# Onsager's bound, improved by the squares of the random-phase approximation: 5 electrons in 5 orbitals of ON···H···BeH with H1 1.10 Å from N and 1.98 Å from Be

The reacting complex ON···H···BeH, with H1 1.10 Å from N and 1.98 Å from Be, in a straight line. It lies in the xy plane. We keep 5 electrons in 5 localized ROHF/def2-SVP orbitals of the doublet, and freeze the other 16. Filled in the mean field: 1 = p(O), 2 = σ(H1–N). Half filled: 3 = sp(Be). Empty: 4 = pz(Be), 5 = σ*(H1–N). The exchange integrals (pq|pq) listed below are rounded up, to keep the repulsion positive.

H = Σ h_pq E_pq + ½ Σ (pq|rs) (E_pq E_rs − δ_qr E_ps), where E_pq = a†_p↑ a_q↑ + a†_p↓ a_q↓. It is defined by these rounded integrals, in millihartree, with h_pq = h_qp and (pq|rs) = (qp|rs) = (rs|pq). Any others are zero.
h11 = −2195, h22 = −2530, h33 = −1324, h44 = −906, h55 = −1455, h12 = −105, h13 = −26, h15 = 24, h23 = 144, h25 = 50, h35 = −255
(11|11) = 787, (11|22) = 330, (11|33) = 200, (11|44) = 141, (11|55) = 311, (22|22) = 743, (22|33) = 324, (22|44) = 205, (22|55) = 655, (33|33) = 393, (33|44) = 325, (33|55) = 343, (44|44) = 365, (44|55) = 230, (55|55) = 642
(12|12) = 6, (13|13) = 10, (14|14) = 1, (15|15) = 14, (23|23) = 42, (24|24) = 2, (25|25) = 161, (34|34) = 44, (35|35) = 48, (45|45) = 7
(11|12) = 18, (11|13) = 58, (11|15) = 52, (11|23) = −38, (11|25) = −39, (11|35) = 55, (22|12) = −5, (22|13) = −8, (22|15) = −42, (22|23) = −91, (22|25) = −11, (22|35) = 102, (33|12) = −10, (33|13) = −22, (33|15) = −11, (33|23) = 26, (33|25) = 26, (33|35) = −27, (44|12) = −7, (44|13) = −18, (44|15) = −4, (44|23) = 29, (44|25) = 21, (44|35) = −48, (55|12) = −11, (55|13) = −12, (55|15) = −42, (55|23) = −54, (55|25) = 34, (55|35) = 82
(12|13) = 2, (12|15) = 2, (12|23) = −7, (12|25) = −22, (12|35) = 4, (13|15) = 8, (13|23) = −6, (13|25) = −6, (13|35) = 5, (14|24) = −1, (14|34) = −3, (14|45) = 1, (15|23) = 3, (15|25) = −11, (15|35) = −7, (23|25) = 50, (23|35) = −32, (24|34) = 7, (24|45) = −2, (25|35) = −26, (34|45) = −16

Proved bounds are rounded outwards, the gaps between them come from the printed numbers, and a number after “at most” is rounded up. Means, estimates and other approximate numbers below are rounded one at a time, so a list of them can miss its exact total in the last digit, and one that shows as zero may just be small. The bounds and gains that are used to compare choices come from unrounded coefficients, so a proof with rounded ones can differ from them. Choices that are combined are tuned again together, so their gains do not simply add.

The aim is to bound the lowest energy E of 5 electrons from below, by writing H as nonnegative operators plus a one-electron operator. Write E12 for E_pq with p = 1 and q = 2, n1 = E11, T12 = E12 + E21 and |A|² = A†A.

## The repulsion as a sum of squares

Measure the densities from their mean-field values: δn1 = n1 − 2, δn2 = n2 − 2, δn3 = n3 − 1, δn4 = n4 and δn5 = n5. Let X_pq be δn_p for p = q and T_pq for p < q, and W = ½ Σ (pq|rs) X_pq X_rs, summed over p ≤ q and r ≤ s. Then H − W = Σ h_pq E_pq + J − S. Here J is the mean field's Hartree potential less its Hartree energy, and S = ½ Σ (pr|rq) E_pq is the self-interaction:
J = −5624.5 + 2434 n1 + 2470 n2 + 1441 n3 + 1017 n4 + 2275 n5 + 16 T12 + 78 T13 + 9 T15 − 232 T23 − 74 T25 + 287 T35
S = 409 n1 + 477 n2 + 268.5 n3 + 209.5 n4 + 436 n5 − 2.5 T12 + 9.5 T13 − 3 T15 − 41 T23 − 4.5 T25 + 48.5 T35

Completing the square in each X in turn (a Cholesky factorization) writes W as a sum of squares of Hermitian operators, whose weights are all positive: δn1 394, δn2 302, δn3 123, δn4 44, δn5 26, T12 2.2, T13 0.67, T14 0.50, T15 1.2, T23 2.1, T24 0.50, T25 12, T34 9.5, T35 2.4, T45 0.37. Dropping W, as Onsager did, leaves
H ≥ −5624.5 − 170 n1 − 537 n2 − 151.5 n3 − 98.5 n4 + 384 n5 − 86.5 T12 + 42.5 T13 + 36 T15 − 47 T23 − 19.5 T25 − 16.5 T35
A one-electron operator is least when the lowest eigenvectors of its matrix are filled with two electrons each. Its eigenvalues, rounded down, are −559.9, −203.6, −98.5, −98.4 and 387.2, so E ≥ −5624.5 − 2·559.9 − 2·203.6 − 98.5 = −7250. Here and below, weights and slacks are shown rounded, but the weights' signs and the bounds on the eigenvalues were checked in exact arithmetic.

## A trial state

H is small enough to diagonalize numerically, so we use the ground state and its energy to choose a short trial state, allowing up to seven configurations and 26 determinants in all. For an upper bound, mix these configurations, where |2↑↓0↑⟩ means a†_1↑ a†_1↓ a†_2↑ a†_3↓ a†_5↑ acting on the vacuum, and so on:
φ1 = |22↑00⟩
φ2 = |20↑02⟩
φ3 = |2020↑⟩
φ4 = |2↑↑0↓⟩ − 2|2↑↓0↑⟩ + |2↓↑0↑⟩
φ5 = |2↑002⟩
φ6 = |↑↓↑02⟩ − |↓↑↑02⟩
The determinant |22↑00⟩ has the energy −2·2195 − 2·2530 − 1324 + 787 + 743 + 4·330 + 2·200 + 2·324 − 2·6 − 10 − 42 = −6940. By the Slater–Condon rules, the lower triangle of ⟨φi|H + 6940|φj⟩ is
φ1: 0
φ2: 161, 1989
φ3: −50, 98, 1653
φ4: 96, −96, −192, 5316
φ5: 26, −16, 32, 93, 1558
φ6: 22, −210, −5, −15, −21, 3704
Take ψ = 100 φ1 − 8 φ2 + 3 φ3 − 2 φ4 − 2 φ5 − φ6. Then ⟨ψ|H + 6940|ψ⟩ = −176525 and ⟨ψ|ψ⟩ = 10103, so E ≤ −6940 − 176525/10103 ≤ −6957.4.

## Where the slack is

Dropping W treats every X as if it could stay at zero. But in |22↑00⟩ a transition density T_ia, from an orbital i to an emptier orbital a, has ⟨T_ia²⟩ = n_i − n_a, so the loss should be near ½ Σ (n_i − n_a)(ia|ia) = 0.5·10 + 1 + 14 + 0.5·42 + 2 + 161 + 0.5·44 + 0.5·48 = 250. The bounds are in fact about 292.6 apart, of which ⟨W⟩ in ψ is 217.4, and 75.2 is the one-electron operator's mean in ψ above its minimum.

## Squares that nearly vanish on the ground state

The de-excitation E_ia gives zero on the mean-field state, so a square built around it wastes little. With a little T_ia added, w E_ia + c T_ia = (w + c) E_ia + c E_ai has the form of an annihilation operator of the random-phase approximation. For any C = Σ c_pq X_pq and w > 0,
|w E_ia + C|²/w = w E_ai E_ia + ½ (T_ia C + C T_ia) + C²/w + ½ [E_ai − E_ia, C].
The two middle terms come out of W. The commutator is a one-electron operator, by [E_pq, E_rs] = δ_qr E_ps − δ_ps E_rq. The first term has to be paid for by the gap between the two orbitals' levels, which are the coefficients of n_i and n_a in the bound on H above. The operator E_ai E_ia is at most 2, and vanishes if a is empty or i is full, so for any split w = u + v with u, v ≥ 0,
2u (2 − n_i) + 2v n_a − w E_ai E_ia ≥ 0.
Subtracting this from H raises level i by 2u and lowers level a by 2v. For an estimate take C = c T_ia alone. It uses up the term ½ K T_ia² of W, where K = (ia|ia), when c + c²/w = K/2, and its commutator c (n_a − n_i) then gains c for each electron that i has more than a. The levels meet when 2w + 2c reaches their gap Δ, which gives c = KΔ/(2K + 2Δ).

| excitation i → a | K | Δ | c | w | estimated gain |
| --- | --- | --- | --- | --- | --- |
| 1 → 3 | 10 | 18.5 | 3 | 6 | 3 |
| 1 → 4 | 1 | 71.5 | 0.5 | 35 | 1 |
| 1 → 5 | 14 | 554 | 7 | 270 | 14 |
| 2 → 3 | 42 | 385.5 | 19 | 174 | 19 |
| 2 → 4 | 2 | 438.5 | 1 | 218 | 2 |
| 2 → 5 | 161 | 921 | 68.5 | 392 | 137 |
| 3 → 4 | 44 | 53 | 12.02 | 14 | 12 |
| 3 → 5 | 48 | 535.5 | 22 | 246 | 22 |

Excitations that share an orbital have to share its distance from the Fermi level, so begin with the best set that share none, leaving out any that gains under a tenth as much as the largest. That is 2 → 5 alone, for an estimated gain of 137. Once T_ia² is used up, W can stay positive only if its other terms with T_ia go too. So each further X_pq enters C with about (ia|pq)/(1 + 2c/w), less whatever any other squares already take of that coupling. Since all the levels have to fit around one Fermi level, we take w and its split into u and v from a numerical optimization of every coefficient, and then tune them to suit this rule for C.

For 2 → 5 take u = 0 and v = 130:
260 n5 − 130 E52E25 ≥ 0
|130 E25 + C25|²/130 ≥ 0, with C25 = 56.1 T25 − 21 δn1 − 6 δn2 + 14 δn3 + 11 δn4 + 18 δn5 − 12 T12 − 3 T13 − 6 T15 + 27 T23 − 14 T35
½ [E52 − E25, C25] = −56.1 n2 + 56.1 n5 + 3 T12 − 6 T15 + 7 T23 − 12 T25 + 13.5 T35

Subtract all these nonnegative operators from H. An exact Cholesky factorization confirms that what remains of W is still a sum of squares. Its terms in the T_ia² are roughly
4.9 T13² + 0.50 T14² + 6.7 T15² + 15 T23² + 1.0 T24² + 0.19 T25² + 22 T34² + 22 T35²
Dropping it leaves
H ≥ −5624.5 − 170 n1 − 480.9 n2 − 151.5 n3 − 98.5 n4 + 67.9 n5 − 89.5 T12 + 42.5 T13 + 42 T15 − 54 T23 − 7.5 T25 − 30 T35
Its eigenvalues, rounded down, are −509.7, −210.6, −98.5, −92.2 and 77.8, so E ≥ −5624.5 − 2·509.7 − 2·210.6 − 98.5 = −7163.6.

The lower bound is at most 206.2 below the upper bound. Evaluating each nonnegative part in ψ shows where that slack lies.

| part | slack |
| --- | --- |
| the bound on E52E25 | 2.6 |
| the square for 2 → 5 | 29.4 |
| what remains of W | 79.7 |
| the one-electron part | 94.4 |
| rounding of the total and of the rows above | 0.1 |

## What to add next

- A square for another excitation takes its exchange integral out of W, but competes for the same gaps.
- The bound on E_ai E_ia is loose when both electrons have moved from i to a. Squares of pair operators can put that slack to use. A plain square leaves a loss of K − 2c = K²/(K + Δ), which is roughly twice the pair's true correlation energy, so they should win back about half of that.
- Any sum q of the δn is an integer, so q(q + 1) ≥ 0 and q(q − 1) ≥ 0. Subtracting a multiple of the first spends some of W to lower those orbitals' levels, and of the second to raise them, which can leave more room for u and v.
- A leftover term in T_ia lets the one-electron part mix i and a without paying any repulsion. Centring the squares on another density adds that density's potential, which can cancel the term.

With every coefficient optimized numerically, the inequalities used so far would give about −7161.3. The table has a selection of candidates. Of the other excitations, we try only the five with the largest estimated gains. The last column is how much each candidate would add to that, optimized in the same way (computed, not proved).

| candidate | evidence | gain |
| --- | --- | --- |
| a square for 1 → 3 | what remains of W's T13² term is 5 in ψ, and level 3 is now 19 above level 1 | 17.7 |
| a square for 1 → 5 | what remains of W's T15² term is 13 in ψ, and level 5 is now 238 above level 1 | 28.2 |
| a square for 2 → 3 | what remains of W's T23² term is 15 in ψ, and level 3 is now 329 above level 2 | 16.4 |
| a square for 3 → 4 | what remains of W's T34² term is 22 in ψ, and level 4 is now 53 above level 3 | 0.1 |
| a square for 3 → 5 | what remains of W's T35² term is 23 in ψ, and level 5 is now 219 above level 3 | 29.3 |
| pair squares for 2 → 5 | ½ K²/(K + Δ) ≈ 12.0 | 11.8 |
| a downward shift of level 1 | now at −170 | 13.5 |
| a downward shift of level 3 | now at −152 | 0.1 |
| an upward shift of level 3 | now at −152 | 0.0 |
| an upward shift of level 4 | now at −99 | 5.5 |
| new centres | T13 has the coefficient 43, and level 3 is now 19 above level 1 | 48.4 |

Go through the best candidates in order of gain, keeping each that still adds enough to those already kept, up to three now and two more in a second and last round. What counts as enough is set afresh in each round, from its best gain and the distance to the upper bound. Take new centres, a square for 3 → 5 and a square for 1 → 5, for a bound of about −7071.1.

After that the others would add: a square for 1 → 3, 17.5; a square for 2 → 3, 22.4; a square for 3 → 4, 8.7; pair squares for 2 → 5, 12.4; a downward shift of level 1, 2.2; a downward shift of level 3, 0.0; an upward shift of level 3, 0.9; an upward shift of level 4, 0.0.

Take a square for 2 → 3 and a square for 1 → 3 as well, for a bound of about −7036.3.

## The improved proof

Start again from Onsager's form of H, with new weights and with operators D in place of the C. The weights are found as before, and the D follow the same rule as the C. With that rule and the rounding, the proof can fall short of the optimized bound.

For 2 → 5 take u = 45 and v = 126:
180 − 90 n2 + 252 n5 − 171 E52E25 ≥ 0
|171 E25 + D25|²/171 ≥ 0, with D25 = 59.3 T25 − 18 δn1 − δn2 + 13 δn3 + 10 δn4 + 24 δn5 − 13 T12 − 2.9 T13 − 6.1 T15 + 25.3 T23 − 12.4 T35
½ [E52 − E25, D25] = −59.3 n2 + 59.3 n5 + 3.05 T12 − 6.5 T15 + 6.2 T23 − 12.5 T25 + 12.65 T35

For 3 → 5 take u = 0 and v = 70:
140 n5 − 70 E53E35 ≥ 0
|70 E35 + D35|²/70 ≥ 0, with D35 = 17.2 T35 + 34 δn1 + 56 δn2 − 15 δn3 − 29 δn4 + 49 δn5 + T12 + 2.3 T13 − 3.2 T15 − 10.2 T23 − 2.5 T25
½ [E53 − E35, D35] = −17.2 n3 + 17.2 n5 + 1.6 T13 + 1.15 T15 + 1.25 T23 − 5.1 T25 − 32 T35

For 1 → 5 take u = 0 and v = 20:
40 n5 − 20 E51E15 ≥ 0
|20 E15 + D15|²/20 ≥ 0, with D15 = 5 T15 + 32 δn1 − 22 δn2 − 6 δn3 − 3 δn4 − 22 δn5 + T12 + 3.6 T13 + 1.1 T23 − 0.7 T25 − 1.8 T35
½ [E51 − E15, D15] = −5 n1 + 5 n5 + 0.35 T12 + 0.9 T13 + 27 T15 + 0.5 T25 + 1.8 T35

For 2 → 3 take u = 62 and v = 0:
248 − 124 n2 − 62 E32E23 ≥ 0
|62 E23 + D23|²/62 ≥ 0, with D23 = 12.8 T23 − 17 δn1 − 51 δn2 + 12 δn3 + 12 δn4 − 32 δn5 − 2 T12 − 2.5 T13 + 1.7 T15 + 4.6 T25 − 9 T35
½ [E32 − E23, D23] = −12.8 n2 + 12.8 n3 + 1.25 T12 − T13 − 31.5 T23 + 4.5 T25 + 2.3 T35

For 1 → 3 take u = 23 and v = 0:
92 − 46 n1 − 23 E31E13 ≥ 0
|23 E13 + D13|²/23 ≥ 0, with D13 = 3.5 T13 + 32 δn1 − 6 δn2 − 13 δn3 − 10 δn4 − 7 δn5 + T12 + 2.1 T15 − 0.9 T23 − 0.2 T25 + 0.8 T35
½ [E31 − E13, D13] = −3.5 n1 + 3.5 n3 + 0.45 T12 + 22.5 T13 − 0.4 T15 + 0.5 T23 + 1.05 T35

To recentre, replace each X by X − x in the D and in what remains of W, and each E_ia in its square by E_ia − x_ia/2. These squares stay nonnegative, and the commutators don't change. The x are tuned numerically along with the weights, and x_ia tends to have the opposite sign to the leftover coefficient of T_ia:
−0.12 for δn1, −0.06 for δn2, 0.1 for δn3, 0.06 for δn5, 0.14 for T12, −0.36 for T13, −0.06 for T15, 0.24 for T23, −0.02 for T25, 0.24 for T35
The old squares minus the new ones is linear in the X, and joins the one-electron part. It is Σ (pq|rs) x_pq (X_rs − ½ x_rs) + ½ Σ w x_ia (T_ia − ½ x_ia). That comes to
158.7171 − 92.2 n1 − 4.92 n2 + 22.86 n3 + 17.84 n4 + 7.54 n5 − 3.8 T12 − 17.46 T13 − 12.12 T15 + 19.22 T23 + 10.55 T25 + 1.44 T35

Subtract all these nonnegative operators from H. An exact Cholesky factorization confirms that what remains of W is still a sum of squares. Its terms in the T_ia² are roughly
0.094 T13² + 0.50 T14² + 0.15 T15² + 0.23 T23² + 1.0 T24² + 0.18 T25² + 22 T34² + 0.18 T35²
Dropping it leaves
H ≥ −5985.7829 − 207.7 n1 − 255.82 n2 − 127.74 n3 − 80.66 n4 − 121.96 n5 − 95.4 T12 + 1.04 T13 + 2.63 T15 − 4.23 T23 + 3.65 T25 − 0.86 T35
Its eigenvalues, rounded down, are −330.3, −135, −126.3, −121.7 and −80.7, so E ≥ −5985.7829 − 2·330.3 − 2·135 − 126.3 = −7042.6829.

The lower bound is at most 85.3 below the upper bound. Evaluating each nonnegative part in ψ shows where that slack lies.

| part | slack |
| --- | --- |
| the bound on E52E25 | 3.5 |
| the square for 2 → 5 | 21.3 |
| the bound on E53E35 | 1.6 |
| the square for 3 → 5 | 5.1 |
| the bound on E51E15 | 0.7 |
| the square for 1 → 5 | 5.6 |
| the bound on E32E23 | 1.4 |
| the square for 2 → 3 | 6.5 |
| the bound on E31E13 | 0.0 |
| the square for 1 → 3 | 5.8 |
| what remains of W | 29.5 |
| the one-electron part | 4.1 |
| rounding of the total and of the rows above | 0.2 |

## Result

So, rounding outwards, −7042.7 ≤ E ≤ −6957.4 is proved for this Hamiltonian. The window is 85.3 millihartree wide, against the 17.4 by which the upper bound lies below the mean-field determinant. Diagonalizing in floating point gives E ≈ −6958.1, which isn't part of the proof.

# The same method for 5 electrons in 5 orbitals of ON···H···BeH with H1 1.29 Å from N and 1.51 Å from Be

The reacting complex ON···H···BeH, with H1 1.29 Å from N and 1.51 Å from Be, in a straight line. It lies in the xy plane. We keep 5 electrons in 5 localized ROHF/def2-SVP orbitals of the doublet, and freeze the other 16. Filled in the mean field: 1 = p(O), 2 = σ(N–H1–Be). Half filled: 3 = p(N) − sp(Be). Empty: 4 = pz(Be), 5 = σ*(N–H1–Be). The exchange integrals (pq|pq) listed below are rounded up, to keep the repulsion positive.

H = Σ h_pq E_pq + ½ Σ (pq|rs) (E_pq E_rs − δ_qr E_ps), where E_pq = a†_p↑ a_q↑ + a†_p↓ a_q↓. It is defined by these rounded integrals, in millihartree, with h_pq = h_qp and (pq|rs) = (qp|rs) = (rs|pq). Any others are zero.
h11 = −2226, h22 = −2099, h33 = −1739, h44 = −978, h55 = −1197, h12 = −158, h13 = 15, h15 = −59, h23 = −255, h25 = 161, h35 = −203
(11|11) = 712, (11|22) = 288, (11|33) = 374, (11|44) = 158, (11|55) = 271, (22|22) = 541, (22|33) = 417, (22|44) = 279, (22|55) = 534, (33|33) = 441, (33|44) = 236, (33|55) = 397, (44|44) = 366, (44|55) = 295, (55|55) = 564
(12|12) = 16, (13|13) = 68, (14|14) = 2, (15|15) = 13, (23|23) = 108, (24|24) = 17, (25|25) = 121, (34|34) = 18, (35|35) = 69, (45|45) = 20
(11|12) = 26, (11|13) = −124, (11|15) = −14, (11|23) = 76, (11|35) = 79, (22|12) = −3, (22|13) = 56, (22|15) = 31, (22|23) = 22, (22|25) = −113, (22|35) = 41, (33|12) = 27, (33|13) = 34, (33|15) = 28, (33|23) = 86, (33|25) = −4, (33|35) = 80, (44|12) = −21, (44|13) = 28, (44|15) = −9, (44|23) = −59, (44|25) = 8, (44|35) = −50, (55|12) = −11, (55|13) = 54, (55|15) = 31, (55|23) = 6, (55|25) = −133, (55|35) = 31
(12|13) = 4, (12|15) = 7, (12|23) = 38, (12|25) = 15, (12|35) = 25, (13|15) = 20, (13|23) = 9, (13|25) = −1, (13|35) = 6, (14|24) = −5, (14|34) = 5, (14|45) = −5, (15|23) = 21, (15|25) = −11, (15|35) = 20, (23|25) = 16, (23|35) = 74, (24|34) = −17, (24|45) = 16, (25|35) = −3, (34|45) = −18

The aim is to bound the lowest energy E of 5 electrons from below, by writing H as nonnegative operators plus a one-electron operator.

## The repulsion as a sum of squares

Measure the densities from their mean-field values: δn1 = n1 − 2, δn2 = n2 − 2, δn3 = n3 − 1, δn4 = n4 and δn5 = n5. Then H − W = Σ h_pq E_pq + J − S.
J = −5460.5 + 2374 n1 + 2075 n2 + 2023 n3 + 1110 n4 + 2007 n5 + 73 T12 − 102 T13 + 62 T15 + 282 T23 − 230 T25 + 320 T35
S = 405.5 n1 + 401.5 n2 + 352 n3 + 211.5 n4 + 393.5 n5 + 8 T12 − 13.5 T13 + 16.5 T15 + 46 T23 − 74.5 T25 + 64.5 T35

Completing the square in each X in turn (a Cholesky factorization) writes W as a sum of squares of Hermitian operators, whose weights are all positive: δn1 356, δn2 212, δn3 39, δn4 109, δn5 16, T12 2.8, T13 2.6, T14 1.0, T15 1.1, T23 4.4, T24 2.3, T25 3.9, T34 0.50, T35 3.5, T45 0.39. Dropping W, as Onsager did, leaves
H ≥ −5460.5 − 257.5 n1 − 425.5 n2 − 68 n3 − 79.5 n4 + 416.5 n5 − 93 T12 − 73.5 T13 − 13.5 T15 − 19 T23 + 5.5 T25 + 52.5 T35
Its eigenvalues, rounded down, are −472.6, −236.1, −79.5, −48.8 and 422.8, so E ≥ −5460.5 − 2·472.6 − 2·236.1 − 79.5 = −6957.4.

## A trial state

H is small enough to diagonalize numerically, so we use the ground state and its energy to choose a short trial state, allowing up to seven configurations and 26 determinants in all. For an upper bound, mix these configurations, where |2↑↓0↑⟩ means a†_1↑ a†_1↓ a†_2↑ a†_3↓ a†_5↑ acting on the vacuum, and so on:
φ1 = |22↑00⟩
φ2 = |2↑↑0↓⟩ − 2|2↑↓0↑⟩ + |2↓↑0↑⟩
φ3 = |20↑02⟩
φ4 = |↑↑20↓⟩ − |↓↑20↑⟩
φ5 = |↑↓↑02⟩ − |↓↑↑02⟩
φ6 = |2200↑⟩
φ7 = |2↑020⟩
The determinant |22↑00⟩ has the energy −2·2226 − 2·2099 − 1739 + 712 + 541 + 4·288 + 2·374 + 2·417 − 2·16 − 68 − 108 = −6610. By the Slater–Condon rules, the lower triangle of ⟨φi|H + 6610|φj⟩ is
φ1: 0
φ2: −222, 5517
φ3: 121, 222, 1764
φ4: 43, −129, −24, 2439
φ5: 22, −18, −241, −4, 3848
φ6: 1, 237, −16, −9, 20, 612
φ7: 17, −54, 0, 0, 0, −16, 910
Take ψ = 100 φ1 + 4 φ2 − 7 φ3 − 2 φ4 − φ5 − 2 φ6 − 2 φ7. Then ⟨ψ|H + 6610|ψ⟩ = −199182 and ⟨ψ|ψ⟩ = 10163, so E ≤ −6610 − 199182/10163 ≤ −6629.5.

## Where the slack is

Dropping W treats every X as if it could stay at zero. But in |22↑00⟩ a transition density T_ia, from an orbital i to an emptier orbital a, has ⟨T_ia²⟩ = n_i − n_a, so the loss should be near ½ Σ (n_i − n_a)(ia|ia) = 0.5·68 + 2 + 13 + 0.5·108 + 17 + 121 + 0.5·18 + 0.5·69 = 284.5. The bounds are in fact about 327.9 apart, of which ⟨W⟩ in ψ is 249.5, and 78.3 is the one-electron operator's mean in ψ above its minimum. Rounding accounts for the remaining 0.1.

## Squares that nearly vanish on the ground state

| excitation i → a | K | Δ | c | w | estimated gain |
| --- | --- | --- | --- | --- | --- |
| 1 → 3 | 68 | 189.5 | 25 | 70 | 25 |
| 1 → 4 | 2 | 178 | 1 | 88 | 2 |
| 1 → 5 | 13 | 674 | 6.4 | 331 | 13 |
| 2 → 3 | 108 | 357.5 | 41.47 | 137 | 41 |
| 2 → 4 | 17 | 346 | 8 | 165 | 16 |
| 2 → 5 | 121 | 842 | 53 | 368 | 106 |
| 3 → 4 | 18 | −11.5 | none | none | none |
| 3 → 5 | 69 | 484.5 | 30 | 212 | 30 |

Excitations that share an orbital have to share its distance from the Fermi level, so begin with the best set that share none, leaving out any that gains under a tenth as much as the largest. That is 1 → 3 and 2 → 5, for an estimated gain of 131. Once T_ia² is used up, W can stay positive only if its other terms with T_ia go too. So each further X_pq enters C with about (ia|pq)/(1 + 2c/w), less whatever any other squares already take of that coupling.

For 1 → 3 take u = 30 and v = 0:
120 − 60 n1 − 30 E31E13 ≥ 0
|30 E13 + C13|²/30 ≥ 0, with C13 = 20.2 T13 − 52.7 δn1 + 23.6 δn2 + 14.4 δn3 + 11.9 δn4 + 22.7 δn5 + 1.7 T12 + 8.5 T15 + 3.9 T23 + 2.5 T35
½ [E31 − E13, C13] = −20.2 n1 + 20.2 n3 − 1.95 T12 − 33.55 T13 − 1.25 T15 + 0.85 T23 + 4.25 T35

For 2 → 5 take u = 74 and v = 120:
296 − 148 n2 + 240 n5 − 194 E52E25 ≥ 0
|194 E25 + C25|²/194 ≥ 0, with C25 = 48.4 T25 − 0.1 δn1 − 75.3 δn2 − 2.6 δn3 + 5.4 δn4 − 88.7 δn5 + 10 T12 − 0.6 T13 − 7.3 T15 + 10.7 T23 − 2 T35
½ [E52 − E25, C25] = −48.4 n2 + 48.4 n5 + 3.65 T12 + 5 T15 + T23 + 6.7 T25 + 5.35 T35

Subtract all these nonnegative operators from H. An exact Cholesky factorization confirms that what remains of W is still a sum of squares. Its terms in the T_ia² are roughly
0.20 T13² + 1.0 T14² + 3.8 T15² + 53 T23² + 8.5 T24² + 0.025 T25² + 9.0 T34² + 34 T35²
Dropping it leaves
H ≥ −5876.5 − 177.3 n1 − 229.1 n2 − 88.2 n3 − 79.5 n4 + 128.1 n5 − 94.7 T12 − 39.95 T13 − 17.25 T15 − 20.85 T23 − 1.2 T25 + 42.9 T35
Its eigenvalues, rounded down, are −309.1, −115.7, −80.1, −79.5 and 138.2, so E ≥ −5876.5 − 2·309.1 − 2·115.7 − 80.1 = −6806.2.

The lower bound is at most 176.7 below the upper bound.

| part | slack |
| --- | --- |
| the bound on E31E13 | 0.0 |
| the square for 1 → 3 | 19.0 |
| the bound on E52E25 | 6.0 |
| the square for 2 → 5 | 11.1 |
| what remains of W | 106.2 |
| the one-electron part | 34.3 |
| rounding of the total and of the rows above | 0.1 |

## What to add next

With every coefficient optimized numerically, the inequalities used so far would give about −6801.3. The table has a selection of candidates. Of the other excitations, we try only the five with the largest estimated gains. The last column is how much each candidate would add to that, optimized in the same way (computed, not proved).

| candidate | evidence | gain |
| --- | --- | --- |
| a square for 1 → 4 | what remains of W's T14² term is 2 in ψ, and level 4 is now 98 above level 1 | 2.2 |
| a square for 1 → 5 | what remains of W's T15² term is 8 in ψ, and level 5 is now 305 above level 1 | 12.2 |
| a square for 2 → 3 | what remains of W's T23² term is 54 in ψ, and level 3 is now 141 above level 2 | 6.4 |
| a square for 2 → 4 | what remains of W's T24² term is 17 in ψ, and level 4 is now 150 above level 2 | 12.2 |
| a square for 3 → 5 | what remains of W's T35² term is 35 in ψ, and level 5 is now 216 above level 3 | 20.0 |
| pair squares for 2 → 5 | ½ K²/(K + Δ) ≈ 7.6 | 9.7 |
| a downward shift of level 1 | now at −177 | 7.2 |
| a downward shift of level 3 | now at −88 | 0.0 |
| an upward shift of level 3 | now at −88 | 0.8 |
| an upward shift of level 4 | now at −80 | 0.0 |
| new centres | T13 has the coefficient −40, and level 3 is now 89 above level 1 | 16.0 |

Take a square for 3 → 5, new centres and a square for 2 → 4, for a bound of about −6748.2.

After that the others would add: a square for 1 → 4, 0.5; a square for 1 → 5, 7.2; a square for 2 → 3, 22.6; pair squares for 2 → 5, 9.6; a downward shift of level 1, 2.0; a downward shift of level 3, 0.5; an upward shift of level 3, 0.0; an upward shift of level 4, 2.5.

Take a square for 2 → 3 as well, for a bound of about −6725.6.

## The improved proof

Start again from Onsager's form of H, with new weights and with operators D in place of the C.

For 1 → 3 take u = 45 and v = 0:
180 − 90 n1 − 45 E31E13 ≥ 0
|45 E13 + D13|²/45 ≥ 0, with D13 = 22.3 T13 − 64 δn1 + 27 δn2 + 15 δn3 + 15 δn4 + 26 δn5 + T12 + 9 T15 + 1.6 T23 − 0.1 T25 + 0.9 T35
½ [E31 − E13, D13] = −22.3 n1 + 22.3 n3 − 0.8 T12 − 39.5 T13 − 0.45 T15 + 0.5 T23 + 4.5 T35

For 2 → 5 take u = 0 and v = 129:
258 n5 − 129 E52E25 ≥ 0
|129 E25 + D25|²/129 ≥ 0, with D25 = 44.6 T25 − δn1 − 67 δn2 − 3 δn3 + 5 δn4 − 78 δn5 + 8 T12 − 0.5 T13 − 7 T15 + 7.4 T23 − 1.9 T35
½ [E52 − E25, D25] = −44.6 n2 + 44.6 n5 + 3.5 T12 + 4 T15 + 0.95 T23 + 5.5 T25 + 3.7 T35

For 3 → 5 take u = 0 and v = 87:
174 n5 − 87 E53E35 ≥ 0
|87 E35 + D35|²/87 ≥ 0, with D35 = 22.8 T35 + 43 δn1 + 22 δn2 + 40 δn3 − 24 δn4 + 17 δn5 + 11 T12 + 1.8 T13 + 10 T15 + 24.4 T23 − 0.6 T25
½ [E53 − E35, D35] = −22.8 n3 + 22.8 n5 − 5 T13 + 0.9 T15 + 0.3 T23 + 12.2 T25 + 11.5 T35

For 2 → 4 take u = 0 and v = 18:
36 n4 − 18 E42E24 ≥ 0
|18 E24 + D24|²/18 ≥ 0, with D24 = 6.2 T24 − 3 T14 − 10 T34 + 9 T45
½ [E42 − E24, D24] = −6.2 n2 + 6.2 n4 + 1.5 T12 + 5 T23 − 4.5 T25

For 2 → 3 take u = 68 and v = 0:
272 − 136 n2 − 68 E32E23 ≥ 0
|68 E23 + D23|²/68 ≥ 0, with D23 = 31.7 T23 + 29 δn1 + 8 δn2 + 32 δn3 − 24 δn4 + 2 δn5 + 16 T12 + 2.5 T13 + 8 T15 + 2 T25 + 19.1 T35
½ [E32 − E23, D23] = −31.7 n2 + 31.7 n3 − 1.25 T12 + 8 T13 − 12 T23 − 9.55 T25 + T35

To recentre, replace each X by X − x in the D and in what remains of W, and each E_ia in its square by E_ia − x_ia/2. The x are tuned numerically along with the weights, and x_ia tends to have the opposite sign to the leftover coefficient of T_ia:
−0.08 for δn1, −0.06 for δn2, 0.02 for δn3, 0.06 for δn4, 0.06 for δn5, 0.12 for T12, 0.08 for T13, 0.32 for T15, 0.2 for T23, −0.06 for T25, −0.36 for T35
The old squares minus the new ones is linear in the X, and joins the one-electron part. It is Σ (pq|rs) x_pq (X_rs − ½ x_rs) + ½ Σ w x_ia (T_ia − ½ x_ia). That comes to
101.4313 − 65.54 n1 + 12.08 n2 − 4.58 n3 + 17.56 n4 + 16.7 n5 − 1.1 T12 + 25.98 T13 + 5.4 T15 + 3.94 T23 − 9.45 T25 − 23.96 T35

Subtract all these nonnegative operators from H. An exact Cholesky factorization confirms that what remains of W is still a sum of squares. Its terms in the T_ia² are roughly
0.52 T13² + 0.50 T14² + 2.2 T15² + 0.20 T23² + 0.16 T24² + 0.42 T25² + 3.4 T34² + 0.31 T35²
Dropping it leaves
H ≥ −5811.0687 − 210.74 n1 − 194.92 n2 − 103.78 n3 − 104.14 n4 − 66.2 n5 − 97.05 T12 − 11.02 T13 − 12.55 T15 − 9.81 T23 − 7.6 T25 + 7.84 T35
Its eigenvalues, rounded down, are −302.2, −105.8, −104.6, −104.2 and −63.2, so E ≥ −5811.0687 − 2·302.2 − 2·105.8 − 104.6 = −6731.6687.

The lower bound is at most 102.2 below the upper bound.

| part | slack |
| --- | --- |
| the bound on E31E13 | 0.0 |
| the square for 1 → 3 | 18.6 |
| the bound on E52E25 | 4.0 |
| the square for 2 → 5 | 17.4 |
| the bound on E53E35 | 1.9 |
| the square for 3 → 5 | 11.4 |
| the bound on E42E24 | 0.0 |
| the square for 2 → 4 | 10.4 |
| the bound on E32E23 | 1.4 |
| the square for 2 → 3 | 15.9 |
| what remains of W | 13.2 |
| the one-electron part | 7.7 |
| rounding of the total and of the rows above | 0.3 |

## Result

So, rounding outwards, −6731.7 ≤ E ≤ −6629.5 is proved for this Hamiltonian. The window is 102.2 millihartree wide, against the 19.5 by which the upper bound lies below the mean-field determinant. Diagonalizing in floating point gives E ≈ −6630.9, which isn't part of the proof.